A ground-state mean from energy bounds: an Ising–XXZ model on a star with three arms

Each site has a spin ½ with Pauli matrices X, Y, Z, and a string is a product of these. Enclose ⟨O⟩ in any ground state, for
  (a) H = Z₁Z₂ + Z₁Z₃ + Z₁Z₄ + X₁X₃ + Y₁Y₃
    O = −Z₁Z₂ − Z₁Z₃ − Z₁Z₄
  (b) H = 2Z₁Z₂ + 2Z₁Z₃ + 3Z₁Z₄ + X₁X₂ + Y₁Y₂
    O = −X₁X₂
  (c) H = Z₁Z₂ + Z₁Z₃ + Z₁Z₄ + X₁X₄ + Y₁Y₄
    O = −Y₁Y₄

Bounds are rounded outwards (lower ones down, upper ones up). Percentages come from the rounded numbers as printed.

(a) For an upper bound, take these blocks side by side (unnormalized, with Z = 1 on ↑):
  2|↑↑↓⟩ − 5|↓↑↑⟩ on sites 1, 2 and 3, with ⟨Z₁⟩ = ⟨Z₁Z₂⟩ = −21/29, ⟨X₁X₃⟩ = ⟨Y₁Y₃⟩ = −20/29, ⟨Z₁Z₃⟩ = −1
  |↑⟩ on site 4, with ⟨Z₄⟩ = 1
A term's mean is the product of its parts' means in the blocks. This gives ⟨H⟩ = −21/29 − 1 − 21/29 − 20/29 − 20/29 = −111/29 ≤ −3.8275.

If K = H + λO has ⟨K⟩ ≥ L in every state, then in a ground state λ⟨O⟩ is at least L minus the trial energy.

For λ = 1/2, K = (1/2)Z₁Z₂ + (1/2)Z₁Z₃ + (1/2)Z₁Z₄ + X₁X₃ + Y₁Y₃. On any set of mutually anticommuting strings P, Σ⟨P⟩² ≤ 1, because the operator Σ⟨P⟩P has the mean Σ⟨P⟩² and squares to that same number. These inequalities can be added with weights. The weighted sets
  2 × {Z₁Z₂, X₁X₃}
  1 × {Z₁Z₃}
  2 × {Z₁Z₄, Y₁Y₃}
add up to 2⟨Z₁Z₂⟩² + ⟨Z₁Z₃⟩² + 2⟨Z₁Z₄⟩² + 2⟨X₁X₃⟩² + 2⟨Y₁Y₃⟩² ≤ 5. By Cauchy–Schwarz, with each squared coupling divided by its coefficient in that sum,
  ⟨K⟩² ≤ 5·((1/4)/2 + (1/4)/1 + (1/4)/2 + 1/2 + 1/2) = 15/2,
so ⟨O⟩ ≥ (−√(15/2) + 3.8275)/(1/2) ≥ 2.177.

For λ = −1/2, K = (3/2)Z₁Z₂ + (3/2)Z₁Z₃ + (3/2)Z₁Z₄ + X₁X₃ + Y₁Y₃. The weighted sets
  5 × {Z₁Z₂, X₁X₃}
  4 × {Z₁Z₃}
  5 × {Z₁Z₄, Y₁Y₃}
add up to 5⟨Z₁Z₂⟩² + 4⟨Z₁Z₃⟩² + 5⟨Z₁Z₄⟩² + 5⟨X₁X₃⟩² + 5⟨Y₁Y₃⟩² ≤ 14. By Cauchy–Schwarz,
  ⟨K⟩² ≤ 14·((9/4)/5 + (9/4)/4 + (9/4)/5 + 1/5 + 1/5) = 1043/40,
so ⟨O⟩ ≤ (√(1043/40) − 3.8275)/(1/2) ≤ 2.558.

Hence 2.177 ≤ ⟨O⟩ ≤ 2.558, which is 6.4% of [−3, 3]. Numerically (uncertified) ⟨O⟩ ≈ 2.414.

(b) For an upper bound, take these blocks side by side:
  |↑↓↑⟩ − 5|↓↑↑⟩ on sites 1, 2 and 4, with ⟨Z₁⟩ = ⟨Z₁Z₄⟩ = −12/13, ⟨X₁X₂⟩ = ⟨Y₁Y₂⟩ = −5/13, ⟨Z₁Z₂⟩ = −1
  |↑⟩ on site 3, with ⟨Z₃⟩ = 1
This gives ⟨H⟩ = 2·(−1) + 2·(−12/13) + 3·(−12/13) − 5/13 − 5/13 = −96/13 ≤ −7.3846.

For λ = 1/2, K = 2Z₁Z₂ + 2Z₁Z₃ + 3Z₁Z₄ + (1/2)X₁X₂ + Y₁Y₂. The weighted sets
  2 × {Z₁Z₂}
  2 × {Z₁Z₃, X₁X₂}
  3 × {Z₁Z₄, Y₁Y₂}
add up to 2⟨Z₁Z₂⟩² + 2⟨Z₁Z₃⟩² + 3⟨Z₁Z₄⟩² + 2⟨X₁X₂⟩² + 3⟨Y₁Y₂⟩² ≤ 7. By Cauchy–Schwarz,
  ⟨K⟩² ≤ 7·(4/2 + 4/2 + 9/3 + (1/4)/2 + 1/3) = 1253/24,
so ⟨O⟩ ≥ (−√(1253/24) + 96/13)/(1/2) ≥ 0.318.

For λ = −1/2, K = 2Z₁Z₂ + 2Z₁Z₃ + 3Z₁Z₄ + (3/2)X₁X₂ + Y₁Y₂. The weighted sets
  2 × {Z₁Z₂}
  2 × {Z₁Z₃, X₁X₂}
  1 × {Z₁Z₄, X₁X₂}
  2 × {Z₁Z₄, Y₁Y₂}
add up to 2⟨Z₁Z₂⟩² + 2⟨Z₁Z₃⟩² + 3⟨Z₁Z₄⟩² + 3⟨X₁X₂⟩² + 2⟨Y₁Y₂⟩² ≤ 7. By Cauchy–Schwarz,
  ⟨K⟩² ≤ 7·(4/2 + 4/2 + 9/3 + (9/4)/3 + 1/2) = 231/4,
so ⟨O⟩ ≤ (√(231/4) − 96/13)/(1/2) ≤ 0.430.

Hence 0.318 ≤ ⟨O⟩ ≤ 0.430, which is 5.6% of [−1, 1]. Numerically ⟨O⟩ ≈ 0.371.

(c) For an upper bound, take these blocks side by side:
  2|↑↑↓⟩ − 5|↓↑↑⟩ on sites 1, 2 and 4, with ⟨Z₁⟩ = ⟨Z₁Z₂⟩ = −21/29, ⟨X₁X₄⟩ = ⟨Y₁Y₄⟩ = −20/29, ⟨Z₁Z₄⟩ = −1
  |↑⟩ on site 3, with ⟨Z₃⟩ = 1
This gives ⟨H⟩ = −21/29 − 21/29 − 1 − 20/29 − 20/29 = −111/29 ≤ −3.8275.

For λ = 1/2, K = Z₁Z₂ + Z₁Z₃ + Z₁Z₄ + X₁X₄ + (1/2)Y₁Y₄. The weighted sets
  6 × {Z₁Z₂, X₁X₄}
  2 × {Z₁Z₃, X₁X₄}
  5 × {Z₁Z₄}
  4 × {Z₁Z₃, Y₁Y₄}
add up to 6⟨Z₁Z₂⟩² + 6⟨Z₁Z₃⟩² + 5⟨Z₁Z₄⟩² + 8⟨X₁X₄⟩² + 4⟨Y₁Y₄⟩² ≤ 17. By Cauchy–Schwarz,
  ⟨K⟩² ≤ 17·(1/6 + 1/6 + 1/5 + 1/8 + (1/4)/4) = 2941/240,
so ⟨O⟩ ≥ (−√(2941/240) + 3.8275)/(1/2) ≥ 0.653.

For λ = −1/2, K = Z₁Z₂ + Z₁Z₃ + Z₁Z₄ + X₁X₄ + (3/2)Y₁Y₄. The weighted sets
  4 × {Z₁Z₂, X₁X₄}
  3 × {Z₁Z₄}
  1 × {Z₁Z₂, Y₁Y₄}
  5 × {Z₁Z₃, Y₁Y₄}
add up to 5⟨Z₁Z₂⟩² + 5⟨Z₁Z₃⟩² + 3⟨Z₁Z₄⟩² + 4⟨X₁X₄⟩² + 6⟨Y₁Y₄⟩² ≤ 13. By Cauchy–Schwarz,
  ⟨K⟩² ≤ 13·(1/5 + 1/5 + 1/3 + 1/4 + (9/4)/6) = 2119/120,
so ⟨O⟩ ≤ (√(2119/120) − 3.8275)/(1/2) ≤ 0.750.

Hence 0.653 ≤ ⟨O⟩ ≤ 0.750, which is 4.9% of [−1, 1]. Numerically ⟨O⟩ ≈ 0.707.